Which importance score picks the best cubic operators

Example 1: H₂ beside thioformaldehyde, 1.75 Å apart (singlet), in 6-31G

H₂ beside thioformaldehyde, stacked in parallel 1.75 Å apart (atoms 1 to 2 are the first one's). Its nuclei are fixed at these points, in Å:
H1 −0.388 −1.615 0
H2 0.388 −1.615 0
C 1.023 0.135 0
S −0.582 0.135 0
H5 1.59 0.135 −0.922
H6 1.59 0.135 0.922
We keep 14 electrons in 24 localized RHF/6-31G orbitals, and freeze 12 core electrons. Filled in Hartree–Fock: 1 = σ(H1–H2), 2 = σ(C–S), 3 = π(C–S), 4 = σ(C–H5), 5 = σ(C–H6), 6 = s(S), 7 = pz(S). Empty: 8 = σ*(H1–H2), 9 = σ*(C–S), 10 = π*(C–S), 11 = σ*(C–H5), 12 = σ*(C–H6). Outer (empty, and beyond the valence shells): 13 = s on H1; 14 = s on H2; 15–18 = s, px, py, pz on C; 19–22 = s, px, py, pz on S; 23 = s on H5; 24 = s on H6.

H is the Hamiltonian in these orbitals, defined by its integrals rounded to doubles, and E₀ is its lowest singlet energy, in this finite basis and not the continuum. Energies are in millihartree, measured from the Hartree–Fock energy, rounded to −437.44437 hartree. Hartree–Fock means the solution that our iterations reach, which need not be the lowest. Bounds are proved, rounding errors included, and other numbers are only computed. The bounds are rounded outwards, and the windows between them come from the printed numbers. A solve can stop short of its optimum, usually by under 0.1 millihartree, so two solves of the same program can differ slightly.

A lower bound L comes from a semidefinite program that writes H − L as a sum of squares, plus terms that vanish at this electron number and spin. The P, Q and G conditions supply the squares O†O in which O is a sum of terms a_p a_q (P), of terms a†_p a†_q (Q), or of terms a†_p a_q and a constant (G). The T2′ condition supplies (C + u)†(C + u) + (C + v)(C + v)†, whose three-body parts cancel. Here C is a sum of cubic terms a†_p a_q a_r, and u and v are sums of single annihilators. We use the doublet part of T2′, in which C has spin ½ and is a sum of terms E_pq a_r, where E_pq = a†_p↑ a_q↑ + a†_p↓ a_q↓. The dual program minimizes the energy over one- and two-electron density matrices that give the vanishing terms a zero mean and no allowed square a negative one. No real state need have these relaxed density matrices. A square's mean is a quadratic form in its coefficients, so each condition says that this form's matrix has no negative eigenvalue. To write it, we normal-order the terms with respect to Hartree–Fock, and count distinct products of spin-orbital operators as orthonormal.

An upper bound comes from a trial state, for which we try two or more choices of orbitals and starting point, suggested by a rough solve with T2′, and keep the most promising. Apart from the bound, we compute the state's second-order perturbation correction, from a random sample of its terms if there are too many to sum.

A selected-CI trial state of about 1 million determinants in localized orbitals gives E₀ ≤ −215.7, and second-order perturbation theory would lower its energy by 0.73. P, Q and G give E₀ ≥ −276.5, so the window between the bounds is 60.8 wide.

The whole T2′ matrix has rows for 24³ = 13824 index triples pqr. It gives E₀ ≥ −218.4, a window of 2.7. We now start from no triples, and add them in batches. In each round every score below proposes the remaining triples that it ranks highest, we solve with each proposal, and we keep the one that gains most. The batches' sizes are drawn at random, first as 2% to 4% of all triples and then as 45% to 90% of those that we have, and rounded to one figure. We stop once we have 97% of the whole matrix's gain, or when the next batch, before rounding, would take us past 70% of its triples. The triples pqr and prq go together, with the larger of their scores. We work out the scores with energies in hartree, and add 10⁻⁷ d_p d_q d_r to break ties. Here d_p is how far the trial state's occupation of p lies from Hartree–Fock's, and Γ_ps,qr = Σ_στ ⟨a†_pσ a†_sτ a_rτ a_qσ⟩ is the two-electron density matrix.
- product: d_p d_q d_r.
- occupied annihilators: how many of q and r are occupied in Hartree–Fock.
- exchange: the exchange integral (pq|qp) times d_r.
- amplitudes: the sum over s of the squared first-order amplitude (pq|sr)/(|f_p − f_q| + |f_s − f_r|), with f the diagonal of the spin-averaged Fock matrix, when q and r are occupied and p and s empty or the reverse.
- discrepancy: the sum over s of the squared difference between the present relaxed Γ_ps,qr and the trial state's.
- weighted eigenvectors: the triple's diagonal element in the whole T2′ matrix at the present relaxed density matrices, times its squared coefficient in the ten lowest eigenvectors, each weighted by the size of its eigenvalue, and averaged over pqr and prq.

In order of the orbitals, d = 0.050, 0.030, 0.184, 0.029, 0.029, 0.019, 0.018, 0.035, 0.032, 0.189, 0.023, 0.023, 0.003, 0.003, 0.002, 0.004, 0.006, 0.005, 0.008, 0.004, 0.005, 0.011, 0.003, 0.003.

Before trying a change, we find the lowest and the fifth-lowest eigenvalue of the enlarged T2′ matrix at the present relaxed density matrices, in thousandths. A negative eigenvalue is a violation, and any above −0.05 is shown as 0. For each proposal we also give its two highest triples, and its commonest patterns. A pattern such as e†ff says that p is an empty valence orbital and q and r are filled, and o is outer.

Round 1, with a batch of at most 300 triples.
score | highest triples | patterns | lowest eigenvalue | fifth
product | (10,10,10) (3,10,10) | f†fe 23%, e†fe 21%, f†ff 13% | −5.5 | −2.0
occupied annihilators | (10,3,3) (3,3,3) | f†ff 52%, e†ff 39% | −6.8 | −0.5
exchange | (5,10,5) (4,10,4) | f†ff 19%, f†fe 19%, o†fo 16% | −5.7 | −1.1
amplitudes | (10,3,3) (3,10,10) | f†eo 27%, o†ff 23%, e†ff 21% | −7.9 | −3.8
discrepancy | (7,7,3) (3,7,3) | f†ff 31%, e†ff 22%, e†fe 14% | −11.9 | −4.0
weighted eigenvectors | (10,3,3) (3,10,10) | e†ff 26%, f†ee 22%, f†ff 12% | −16.8 | −6.4
Gains (here and below, from the unrounded bounds), largest first: weighted eigenvectors 8.0, amplitudes 3.8, discrepancy 2.9, exchange 0.89, occupied annihilators 0.48, product 0.23.
The best proposal makes 300 triples and gives E₀ ≥ −268.5, a window of 52.8.

Round 2, with a batch of at most 200 triples.
score | highest triples | patterns | lowest eigenvalue | fifth
product | (3,10,1) (1,3,3) | f†fe 25%, e†fe 24%, f†ff 15% | −7.5 | −3.2
occupied annihilators | (1,3,3) (2,3,3) | f†ff 61%, e†ff 31% | −4.8 | −1.9
exchange | (5,10,5) (4,10,4) | e†fe 21%, f†fe 19%, o†fo 18% | −6.9 | −2.6
amplitudes | (22,7,7) (13,1,1) | f†eo 41%, o†ff 36%, f†oo 13% | −4.4 | −3.1
discrepancy | (3,7,3) (2,10,2) | f†ff 38%, e†ff 18%, f†fe 14% | −7.3 | −4.0
weighted eigenvectors | (1,1,1) (3,1,1) | f†eo 21%, f†ff 17%, f†fe 13% | −10.9 | −5.3
Gains, largest first: weighted eigenvectors 9.2, amplitudes 6.9, discrepancy 4.3, exchange 4.0, product 2.6, occupied annihilators 1.5.
The best proposal makes 499 triples and gives E₀ ≥ −259.3, a window of 43.6.

Round 3, with a batch of at most 300 triples.
score | highest triples | patterns | lowest eigenvalue | fifth
product | (1,3,3) (9,10,3) | f†fe 25%, f†ff 20%, e†fe 17% | −3.6 | −2.3
occupied annihilators | (1,3,3) (2,3,3) | f†ff 53%, e†ff 32%, o†ff 15% | −3.2 | −1.6
exchange | (5,10,5) (4,10,4) | o†fo 24%, f†fe 17%, e†fe 14% | −3.9 | −2.3
amplitudes | (13,1,1) (14,1,1) | o†ff 32%, f†eo 31%, f†oo 18% | −4.4 | −3.1
discrepancy | (2,10,2) (3,7,3) | e†ff 27%, f†eo 22%, f†ff 15% | −4.4 | −3.0
weighted eigenvectors | (3,7,3) (3,22,10) | f†eo 26%, f†oo 12%, o†ff 11% | −6.1 | −4.3
Gains, largest first: weighted eigenvectors 9.6, amplitudes 8.5, discrepancy 6.2, exchange 4.8, product 2.2, occupied annihilators 2.0.
The best proposal makes 799 triples and gives E₀ ≥ −249.7, a window of 34.0.

Round 4, with a batch of at most 400 triples.
score | highest triples | patterns | lowest eigenvalue | fifth
product | (1,3,3) (9,10,3) | f†fe 28%, e†fe 25%, f†ff 15% | −3.0 | −1.8
occupied annihilators | (1,3,3) (22,3,3) | f†ff 52%, e†ff 28%, o†ff 20% | −2.4 | −1.6
exchange | (5,10,5) (4,10,4) | o†fo 26%, o†eo 25%, f†fe 13% | −3.0 | −1.7
amplitudes | (14,1,1) (21,7,3) | f†eo 32%, o†ff 31%, f†oo 19% | −2.8 | −2.2
discrepancy | (2,10,2) (5,10,5) | o†ff 25%, f†eo 22%, e†ff 20% | −3.6 | −2.0
weighted eigenvectors | (14,1,1) (1,3,3) | f†eo 20%, f†ff 13%, o†ff 11% | −4.0 | −3.1
Gains, largest first: amplitudes 7.7, weighted eigenvectors 6.7, discrepancy 5.6, exchange 4.6, occupied annihilators 2.9, product 2.2.
The best proposal makes 1199 triples and gives E₀ ≥ −242.0, a window of 26.3.

Round 5, with a batch of at most 900 triples.
score | highest triples | patterns | lowest eigenvalue | fifth
product | (1,3,3) (9,10,3) | f†fe 21%, e†fe 17%, f†ff 14% | −4.3 | −2.7
occupied annihilators | (1,3,3) (22,3,3) | o†ff 44%, f†ff 27% | −3.7 | −2.8
exchange | (5,10,5) (4,10,4) | o†fo 22%, o†eo 17%, e†fe 10% | −4.1 | −2.7
amplitudes | (15,7,2) (19,4,4) | f†eo 35%, f†oo 28%, o†ff 25% | −1.9 | −1.6
discrepancy | (2,10,2) (2,3,2) | o†ff 24%, f†eo 19%, f†fe 11% | −3.8 | −2.9
weighted eigenvectors | (22,10,10) (22,10,7) | f†fe 19%, f†ff 15%, e†fe 14% | −6.1 | −5.0
Gains, largest first: weighted eigenvectors 9.1, exchange 8.4, discrepancy 7.8, occupied annihilators 5.8, amplitudes 4.5, product 4.1.
The best proposal makes 2099 triples and gives E₀ ≥ −232.9, a window of 17.2.

Round 6, with a batch of at most 2000 triples.
score | highest triples | patterns | lowest eigenvalue | fifth
product | (10,22,10) (22,10,3) | f†fo 14%, e†fo 13%, f†fe 12% | −2.3 | −1.6
occupied annihilators | (8,3,2) (8,5,3) | o†ff 19%, f†fo 18%, e†fo 16% | −2.6 | −1.7
exchange | (14,14,10) (13,13,10) | o†fo 20%, o†eo 15%, f†fo 13% | −2.6 | −2.1
amplitudes | (15,7,2) (19,4,4) | f†oo 41%, f†eo 23%, o†ff 19% | −1.8 | −1.2
discrepancy | (2,8,2) (4,8,4) | f†oo 31%, o†ff 18%, f†eo 17% | −2.3 | −2.0
weighted eigenvectors | (7,6,6) (7,2,2) | f†oo 12%, f†eo 11% | −3.4 | −2.9
Gains, largest first: weighted eigenvectors 9.8, exchange 8.2, discrepancy 6.8, occupied annihilators 6.0, product 4.3, amplitudes 4.2.
The best proposal makes 4098 triples and gives E₀ ≥ −223.2, a window of 7.5.

Round 7, with a batch of at most 2000 triples.
score | highest triples | patterns | lowest eigenvalue | fifth
product | (3,22,3) (2,10,1) | f†fo 20%, e†fo 16%, o†fe 15% | −0.6 | −0.4
occupied annihilators | (9,7,3) (10,7,2) | f†fo 27%, e†fo 22%, o†fe 20% | −0.7 | −0.5
exchange | (14,14,10) (13,13,10) | o†fo 21%, o†eo 17%, o†oo 13% | −1.0 | −0.7
amplitudes | (2,21,19) (3,16,16) | f†oo 29%, f†eo 12%, o†ff 10% | −0.5 | −0.3
discrepancy | (8,10,7) (10,8,7) | f†oo 26%, f†fo 14%, o†fe 13% | −0.8 | −0.6
weighted eigenvectors | (3,22,3) (17,15,10) | o†fo 20%, e†fo 13%, o†fe 11% | −1.1 | −0.9
Gains, largest first: weighted eigenvectors 3.6, exchange 3.1, discrepancy 2.8, occupied annihilators 1.8, amplitudes 1.5, product 1.4.
The best proposal makes 6097 triples and gives E₀ ≥ −219.6, a window of 3.9.

So 44% of the triples gain 56.9 of the possible 58.1, or 98%.

Example 2: dimethylphosphine with its P–C3 bond stretched to 2.85 Å, in 6-31G

The definitions and methods carry over from above, with every symbol now referring to this example.

Dimethylphosphine (C₂H₇P, SMILES CPC, with its heavy atoms numbered from the left), with its P–C3 bond stretched from 1.85 to 2.85 Å. Its nuclei are fixed at these points, in Å:
C1 −0.005 0.547 −1.549
P 0.118 −0.813 −0.297
C3 −0.046 0.779 2.062
H4 −0.818 1.233 −1.316
H5 −0.168 0.11 −2.532
H6 0.936 1.095 −1.568
H7 −1.246 −1.14 −0.327
H8 −0.197 0.126 2.919
H9 −0.861 1.499 2.003
H10 0.896 1.309 2.195
We keep 20 electrons in 38 localized RHF/6-31G orbitals, and freeze 14 core electrons. Filled in Hartree–Fock: 1 = σ(C1–P), 2 = σ(C1–H4), 3 = σ(C1–H5), 4 = σ(C1–H6), 5 = sp(P), 6 = σ(P–C3), 7 = σ(P–H7), 8 = σ(C3–H8), 9 = σ(C3–H9), 10 = σ(C3–H10). Empty: 11 = σ*(C1–P), 12 = σ*(C1–H4), 13 = σ*(C1–H5), 14 = σ*(C1–H6), 15 = σ*(P–C3), 16 = σ*(P–H7), 17 = σ*(C3–H8), 18 = σ*(C3–H9), 19 = σ*(C3–H10). Outer (empty, and beyond the valence shells): 20–23 = s, px, py, pz on C1; 24–27 = s, px, py, pz on P; 28–31 = s, px, py, pz on C3; 32 = s on H4; 33 = s on H5; 34 = s on H6; 35 = s on H7; 36 = s on H8; 37 = s on H9; 38 = s on H10.

Energies are in millihartree, measured from the Hartree–Fock energy, rounded to −420.34528 hartree.

A selected-CI trial state of about 1 million determinants in localized orbitals gives E₀ ≤ −320.4, and second-order perturbation theory would lower its energy by 7.2. P, Q and G give E₀ ≥ −421.1, so the window between the bounds is 100.7 wide.

The whole T2′ matrix has rows for 38³ = 54872 index triples pqr. It gives E₀ ≥ −330.1, a window of 9.7. We now start from no triples, and add them in batches.
- least change: the least of d_p, d_q and d_r.
- median change: the median of d_p, d_q and d_r.
- relaxed Γ: the sum of Γ_ps,qr² over s in the present relaxed density matrices, for p and s different from q and r.
- random: a random number.

In order of the orbitals, d = 0.035, 0.028, 0.029, 0.028, 0.034, 0.227, 0.030, 0.028, 0.028, 0.029, 0.035, 0.022, 0.022, 0.022, 0.226, 0.031, 0.022, 0.023, 0.022, 0.002, 0.005, 0.004, 0.004, 0.006, 0.005, 0.005, 0.004, 0.002, 0.004, 0.005, 0.006, 0.003, 0.003, 0.003, 0.003, 0.003, 0.003, 0.003.

Round 1, with a batch of at most 1000 triples.
score | highest triples | patterns | lowest eigenvalue | fifth
least change | (6,6,6) (6,15,6) | f†ff 34%, f†fe 29%, e†ff 15% | −15.9 | −11.4
median change | (6,6,6) (6,15,6) | e†eo 15%, e†fe 14%, f†fe 10% | −11.2 | −6.0
exchange | (8,8,6) (10,10,6) | f†ff 17%, o†fo 17%, e†fe 17% | −9.8 | −3.6
amplitudes | (15,6,6) (6,15,15) | f†eo 27%, e†ff 20%, o†ff 19% | −15.4 | −10.3
relaxed Γ | (6,15,15) (15,6,6) | f†eo 25%, e†ff 25%, f†ee 23% | −18.3 | −11.6
weighted eigenvectors | (15,6,6) (6,15,15) | f†ee 23%, f†eo 19%, e†ff 19% | −25.3 | −19.2
random | (6,27,6) (19,33,18) | o†oo 14%, o†fo 11%, o†eo 11% | 0 | 0
Gains (here and below, from the unrounded bounds), largest first: weighted eigenvectors 21.6, relaxed Γ 20.2, amplitudes 17.4, least change 4.5, exchange 1.4, median change 0.60, random 0.00.
The best proposal makes 1000 triples and gives E₀ ≥ −399.5, a window of 79.1.

Round 2, with a batch of at most 500 triples.
score | highest triples | patterns | lowest eigenvalue | fifth
least change | (11,15,6) (6,11,1) | f†fe 35%, f†ff 34%, e†fe 16% | −7.3 | −4.0
median change | (3,6,6) (10,6,6) | e†fe 19%, e†eo 12%, e†ee 12% | −3.8 | −2.8
exchange | (8,15,8) (10,15,10) | e†fe 27%, f†ff 15%, o†fo 13% | −7.1 | −5.0
amplitudes | (35,7,7) (33,3,3) | f†eo 31%, o†ff 30%, f†oo 25% | −6.2 | −5.1
relaxed Γ | (14,4,3) (12,3,2) | o†ff 34%, f†eo 28%, e†ff 20% | −6.3 | −5.1
weighted eigenvectors | (3,7,3) (8,6,6) | f†eo 34%, f†oo 14%, f†ff 13% | −13.7 | −7.5
random | (26,18,3) (11,30,5) | o†eo 12%, o†oo 11%, f†fo 10% | −1.5 | −0.8
Gains, largest first: relaxed Γ 16.0, amplitudes 14.5, weighted eigenvectors 11.4, exchange 5.6, least change 3.0, median change 2.4, random 0.87.
The best proposal makes 1500 triples and gives E₀ ≥ −383.5, a window of 63.1.

Round 3, with a batch of at most 700 triples.
score | highest triples | patterns | lowest eigenvalue | fifth
least change | (11,15,6) (6,11,1) | f†ff 39%, f†fe 34%, e†fe 13% | −8.1 | −4.8
median change | (3,6,6) (10,6,6) | e†eo 21%, e†fe 14%, e†ee 11% | −4.1 | −2.9
exchange | (8,15,8) (10,15,10) | o†fo 22%, e†fe 18%, f†fe 17% | −7.2 | −5.5
amplitudes | (8,36,17) (10,38,19) | f†eo 43%, f†oo 26%, o†ff 19% | −3.3 | −2.2
relaxed Γ | (13,6,4) (31,10,10) | o†ff 24%, f†eo 23%, e†ff 19% | −6.5 | −3.6
weighted eigenvectors | (9,19,6) (9,17,6) | f†eo 20%, f†fe 16%, f†ff 15% | −14.0 | −9.8
random | (25,26,17) (5,28,4) | o†fo 14%, o†oo 12%, o†eo 12% | −1.3 | −0.9
Gains, largest first: relaxed Γ 11.8, weighted eigenvectors 11.4, exchange 9.3, amplitudes 7.5, least change 4.4, median change 2.9, random 1.3.
The best proposal makes 2200 triples and gives E₀ ≥ −371.7, a window of 51.3.

Round 4, with a batch of at most 2000 triples.
score | highest triples | patterns | lowest eigenvalue | fifth
least change | (11,15,6) (6,11,1) | f†ff 44%, f†fe 31%, e†fe 12% | −10.7 | −7.9
median change | (3,6,6) (10,6,6) | f†fo 17%, f†fe 14%, e†fe 11% | −8.1 | −5.9
exchange | (8,15,8) (10,15,10) | o†fo 22%, o†eo 20%, f†fe 14% | −8.8 | −6.8
amplitudes | (4,22,21) (9,30,29) | f†eo 41%, f†oo 28%, o†ff 18% | −2.8 | −2.0
relaxed Γ | (16,10,8) (26,6,4) | o†ff 26%, f†eo 24%, f†oo 16% | −6.2 | −4.4
weighted eigenvectors | (10,6,6) (9,6,6) | f†ff 18%, f†fe 17%, f†eo 15% | −13.9 | −10.0
random | (5,35,13) (34,36,8) | o†oo 15%, o†fo 15%, o†eo 14% | −2.2 | −1.5
Gains, largest first: exchange 15.0, weighted eigenvectors 14.6, relaxed Γ 10.0, least change 8.0, median change 7.5, amplitudes 6.5, random 2.7.
The best proposal makes 4200 triples and gives E₀ ≥ −356.7, a window of 36.3.

Round 5, with a batch of at most 3000 triples.
score | highest triples | patterns | lowest eigenvalue | fifth
least change | (11,15,6) (6,11,1) | f†fe 32%, f†ff 26%, e†fe 20% | −5.0 | −3.9
median change | (3,6,6) (10,6,6) | f†fe 13%, f†fo 12%, e†fe 11% | −5.9 | −4.3
exchange | (4,15,2) (2,6,3) | f†fo 16%, o†oo 14%, e†eo 14% | −3.7 | −2.5
amplitudes | (4,22,21) (9,30,29) | f†eo 37%, f†oo 31%, o†ff 19% | −2.2 | −1.6
relaxed Γ | (22,7,4) (26,6,4) | f†oo 26%, f†eo 25%, o†ff 23% | −4.0 | −2.8
weighted eigenvectors | (8,6,6) (9,6,6) | f†oo 16%, f†ff 15%, f†eo 15% | −7.6 | −6.0
random | (18,21,8) (19,20,20) | o†fo 15%, o†oo 13%, o†eo 11% | −1.3 | −0.9
Gains, largest first: weighted eigenvectors 10.9, relaxed Γ 9.9, exchange 8.6, median change 6.9, amplitudes 6.9, least change 5.4, random 2.7.
The best proposal makes 7199 triples and gives E₀ ≥ −345.8, a window of 25.4.

Round 6, with a batch of at most 4000 triples.
score | highest triples | patterns | lowest eigenvalue | fifth
least change | (11,16,6) (16,11,6) | e†fe 28%, f†fe 25%, e†ee 12% | −1.2 | −0.8
median change | (6,37,6) (6,38,6) | f†fo 20%, e†fo 13%, o†fe 12% | −1.4 | −1.1
exchange | (8,24,8) (3,15,2) | o†oo 15%, o†fo 13%, f†fo 13% | −1.5 | −1.2
amplitudes | (6,30,29) (8,31,29) | f†eo 32%, f†oo 30%, o†ff 24% | −1.4 | −0.9
relaxed Γ | (31,10,9) (24,9,9) | f†oo 28%, o†ff 25%, f†eo 25% | −1.6 | −1.2
weighted eigenvectors | (37,15,15) (9,24,24) | f†oo 22%, f†eo 20% | −2.6 | −2.2
random | (22,24,21) (37,35,26) | o†fo 15%, o†oo 14%, o†eo 14% | −0.7 | −0.6
Gains, largest first: weighted eigenvectors 8.1, exchange 7.0, relaxed Γ 6.3, amplitudes 4.5, median change 3.6, least change 2.4, random 2.3.
The best proposal makes 11199 triples and gives E₀ ≥ −337.7, a window of 17.3.

Round 7, with a batch of at most 7000 triples.
score | highest triples | patterns | lowest eigenvalue | fifth
least change | (7,11,3) (5,16,3) | e†fe 15%, f†fe 13% | −0.7 | −0.6
median change | (25,15,6) (29,15,6) | f†fo 31%, o†ff 13%, e†fo 11% | −0.8 | −0.7
exchange | (20,6,2) (20,15,2) | o†fe 13%, f†fo 12%, o†fo 11% | −1.1 | −0.9
amplitudes | (37,10,10) (38,9,9) | f†oo 30%, f†eo 24%, o†ff 19% | −0.6 | −0.5
relaxed Γ | (16,10,9) (11,10,9) | f†oo 25%, f†eo 21%, o†ff 18% | −0.9 | −0.7
weighted eigenvectors | (9,16,11) (10,16,11) | e†fo 9.8% | −1.4 | −1.2
random | (25,35,10) (17,26,24) | o†fo 15%, o†oo 15%, o†eo 14% | −0.5 | −0.5
Gains, largest first: weighted eigenvectors 5.3, exchange 4.9, relaxed Γ 4.5, median change 2.4, amplitudes 2.3, least change 2.0, random 1.9.
The best proposal makes 18198 triples and gives E₀ ≥ −332.4, a window of 12.0.

So 33% of the triples gain 88.7 of the possible 91.0, or 97%.

Example 3: fluorosilane with its Si–H3, Si–H4 and Si–H5 bonds stretched to 2.65 Å, in 6-31G

The definitions and methods carry over from above, with every symbol now referring to this example.

Fluorosilane (FH₃Si, SMILES F[SiH3]), with its Si–H3, Si–H4 and Si–H5 bonds stretched from 1.45 to 2.65 Å. Its nuclei are fixed at these points, in Å:
F 0 1.13 0
Si 0 −0.476 0
H3 1.279 −1.167 2.216
H4 1.279 −1.167 −2.216
H5 −2.558 −1.167 0
We keep 14 electrons in 22 localized RHF/6-31G orbitals, and freeze 12 core electrons. Filled in Hartree–Fock: 1 = sp(F), 2 = p(F), 3 = p′(F), 4 = σ(F–Si), 5 = s(Si), 6 = σ(H3–Si–H4), 7 = σ(H4–Si–H5). Empty: 8 = σ*(F–Si), 9 = s(Si) − s(H3) − s(H4) − s(H5), 10 = σ*(Si–H4), 11 = σ*(Si–H5). Outer (empty, and beyond the valence shells): 12–15 = s, px, py, pz on F; 16–19 = s, px, py, pz on Si; 20 = s on H3; 21 = s on H4; 22 = s on H5.

Energies are in millihartree, measured from the Hartree–Fock energy, rounded to −389.66560 hartree.

A selected-CI trial state of about 500,000 determinants in natural orbitals gives E₀ ≤ −334.3, and second-order perturbation theory would lower its energy by 3.2. P, Q and G give E₀ ≥ −391.6, so the window between the bounds is 57.3 wide.

The whole T2′ matrix has rows for 22³ = 10648 index triples pqr. It gives E₀ ≥ −341.5, a window of 7.2. We now start from no triples, and add them in batches.
- occupied annihilators: how many of q and r are occupied in Hartree–Fock.
- integrals: the sum of (pq|sr)² over s ≠ r.
- relaxed Γ: the sum of Γ_ps,qr² over s in the present relaxed density matrices, for p and s different from q and r.
- trial Γ: the sum of Γ_ps,qr² over s in the trial state, for p and s different from q and r.

In order of the orbitals, d = 0.015, 0.032, 0.032, 0.023, 0.080, 0.438, 0.439, 0.023, 0.618, 0.174, 0.174, 0.007, 0.014, 0.010, 0.014, 0.005, 0.004, 0.004, 0.004, 0.003, 0.003, 0.003.

Round 1, with a batch of at most 400 triples.
score | highest triples | patterns | lowest eigenvalue | fifth
occupied annihilators | (9,7,7) (9,7,6) | f†ff 51%, e†ff 34%, o†ff 15% | −23.8 | −4.1
exchange | (1,9,1) (4,9,4) | o†eo 20%, o†fo 19%, f†ff 17% | −25.3 | −9.2
integrals | (4,8,4) (1,1,1) | o†fo 18%, f†fo 17%, o†oo 10% | −7.1 | −0.9
amplitudes | (9,6,6) (9,7,7) | f†eo 27%, o†ff 24%, f†oo 18% | −26.5 | −2.5
relaxed Γ | (9,6,6) (9,7,7) | e†ff 27%, f†ee 17%, o†ff 16% | −38.9 | −23.5
trial Γ | (9,6,6) (9,7,7) | e†ff 22%, o†ff 16%, f†eo 16% | −37.6 | −29.9
weighted eigenvectors | (6,9,9) (7,9,9) | e†ff 21%, f†fe 19%, e†fe 18% | −64.9 | −47.3
Gains (here and below, from the unrounded bounds), largest first: weighted eigenvectors 8.2, relaxed Γ 5.1, trial Γ 4.5, amplitudes 3.5, integrals 1.9, occupied annihilators 0.80, exchange 0.80.
The best proposal makes 399 triples and gives E₀ ≥ −383.4, a window of 49.1.

Round 2, with a batch of at most 300 triples.
score | highest triples | patterns | lowest eigenvalue | fifth
occupied annihilators | (6,7,3) (7,6,3) | f†ff 54%, o†ff 24%, e†ff 22% | −6.7 | −5.5
exchange | (1,9,1) (4,9,4) | o†eo 26%, o†fo 19%, f†ff 18% | −9.4 | −4.1
integrals | (4,8,4) (1,1,1) | f†fo 19%, o†fo 19%, o†eo 13% | −7.5 | −3.9
amplitudes | (15,3,3) (13,2,2) | f†eo 35%, o†ff 32%, f†oo 20% | −8.6 | −5.2
relaxed Γ | (3,10,8) (2,11,8) | o†ff 26%, f†eo 25%, e†ff 17% | −10.8 | −6.9
trial Γ | (15,3,2) (13,3,2) | f†eo 30%, o†ff 26%, f†oo 18% | −9.8 | −5.9
weighted eigenvectors | (9,9,4) (7,7,4) | f†eo 17%, f†ff 13%, f†fe 13% | −22.0 | −9.5
Gains, largest first: amplitudes 5.6, weighted eigenvectors 5.2, relaxed Γ 5.0, trial Γ 5.0, integrals 4.0, exchange 2.1, occupied annihilators 1.7.
The best proposal makes 698 triples and gives E₀ ≥ −377.7, a window of 43.4.

Round 3, with a batch of at most 600 triples.
score | highest triples | patterns | lowest eigenvalue | fifth
occupied annihilators | (6,7,3) (7,6,3) | o†ff 43%, f†ff 43%, e†ff 14% | −11.6 | −4.4
exchange | (1,9,1) (4,9,4) | o†fo 22%, o†eo 15%, f†ff 13% | −11.4 | −5.1
integrals | (4,8,4) (1,1,1) | f†fo 19%, o†fo 18%, o†oo 11% | −11.9 | −4.4
amplitudes | (4,14,10) (4,14,11) | f†eo 38%, o†ff 25%, f†oo 19% | −7.2 | −3.9
relaxed Γ | (11,9,5) (8,5,2) | f†eo 22%, o†ff 20%, e†ff 13% | −10.3 | −6.8
trial Γ | (11,9,5) (8,5,2) | f†eo 19%, f†fe 13%, o†ff 13% | −7.9 | −5.7
weighted eigenvectors | (5,5,5) (6,8,6) | f†fe 21%, f†ff 17%, e†fe 11% | −21.4 | −9.3
Gains, largest first: weighted eigenvectors 12.7, relaxed Γ 10.6, integrals 9.8, trial Γ 8.5, amplitudes 7.1, exchange 6.4, occupied annihilators 5.7.
The best proposal makes 1298 triples and gives E₀ ≥ −365.0, a window of 30.7.

Round 4, with a batch of at most 800 triples.
score | highest triples | patterns | lowest eigenvalue | fifth
occupied annihilators | (8,7,6) (4,7,6) | o†ff 52%, f†ff 24% | −4.1 | −2.2
exchange | (1,9,1) (15,15,9) | o†fo 23%, o†eo 18%, f†fo 12% | −3.5 | −2.8
integrals | (1,1,1) (1,12,1) | o†fo 22%, f†fo 16%, o†eo 14% | −3.5 | −2.5
amplitudes | (4,14,10) (4,14,11) | f†eo 37%, o†ff 30%, f†oo 26% | −2.3 | −1.9
relaxed Γ | (8,5,3) (8,5,2) | o†ff 24%, f†eo 23%, f†oo 17% | −3.2 | −2.4
trial Γ | (8,5,2) (8,5,3) | f†eo 23%, o†ff 16%, e†fo 11% | −2.8 | −2.2
weighted eigenvectors | (9,13,9) (6,13,6) | f†ff 11%, f†fe 10%, f†fo 10% | −5.1 | −4.4
Gains, largest first: weighted eigenvectors 8.9, integrals 8.8, relaxed Γ 6.9, trial Γ 6.7, occupied annihilators 6.6, exchange 5.9, amplitudes 5.4.
The best proposal makes 2098 triples and gives E₀ ≥ −356.1, a window of 21.8.

Round 5, with a batch of at most 1000 triples.
score | highest triples | patterns | lowest eigenvalue | fifth
occupied annihilators | (6,7,4) (7,6,4) | o†ff 34%, f†fo 14%, e†fo 14% | −2.3 | −1.0
exchange | (15,15,9) (13,13,9) | o†fo 23%, o†eo 16%, o†fe 12% | −2.3 | −1.7
integrals | (1,12,1) (1,14,1) | o†fo 20%, f†fo 16%, o†oo 14% | −2.7 | −1.7
amplitudes | (5,21,21) (3,13,11) | f†oo 37%, f†eo 32%, o†ff 27% | −1.4 | −0.9
relaxed Γ | (18,5,4) (8,6,3) | f†oo 23%, o†ff 20%, f†eo 17% | −2.6 | −1.6
trial Γ | (9,11,3) (9,10,2) | f†eo 17%, f†oo 14%, f†fo 13% | −1.9 | −1.3
weighted eigenvectors | (10,14,10) (14,9,9) | o†fe 14%, f†eo 11%, e†fo 11% | −3.9 | −2.3
Gains, largest first: integrals 7.2, weighted eigenvectors 7.2, exchange 5.6, relaxed Γ 5.4, trial Γ 5.3, occupied annihilators 3.7, amplitudes 3.0.
The best proposal makes 3097 triples and gives E₀ ≥ −348.9, a window of 14.6.

Round 6, with a batch of at most 2000 triples.
score | highest triples | patterns | lowest eigenvalue | fifth
occupied annihilators | (6,7,4) (7,6,4) | f†fo 25%, e†fo 18%, o†ff 17% | −1.9 | −1.3
exchange | (1,9,3) (3,9,1) | o†fo 19%, o†fe 13%, o†eo 12% | −1.7 | −1.4
integrals | (21,21,4) (8,16,12) | o†fo 17%, o†oo 15%, o†eo 12% | −1.5 | −1.1
amplitudes | (3,13,11) (2,15,10) | f†oo 36%, f†eo 17%, o†ff 17% | −1.4 | −1.0
relaxed Γ | (18,5,4) (9,11,3) | f†oo 27%, o†ff 16%, f†eo 16% | −1.7 | −1.3
trial Γ | (9,11,3) (9,10,2) | f†oo 19%, f†fo 16%, f†eo 15% | −1.6 | −1.2
weighted eigenvectors | (9,16,6) (19,9,9) | e†fo 12%, f†fo 11%, f†eo 11% | −2.2 | −1.7
Gains, largest first: weighted eigenvectors 5.6, trial Γ 5.3, relaxed Γ 5.2, occupied annihilators 5.0, exchange 4.6, amplitudes 4.2, integrals 3.9.
The best proposal makes 5096 triples and gives E₀ ≥ −343.3, a window of 9.0.

So 48% of the triples gain 48.3 of the possible 50.1, or 96%.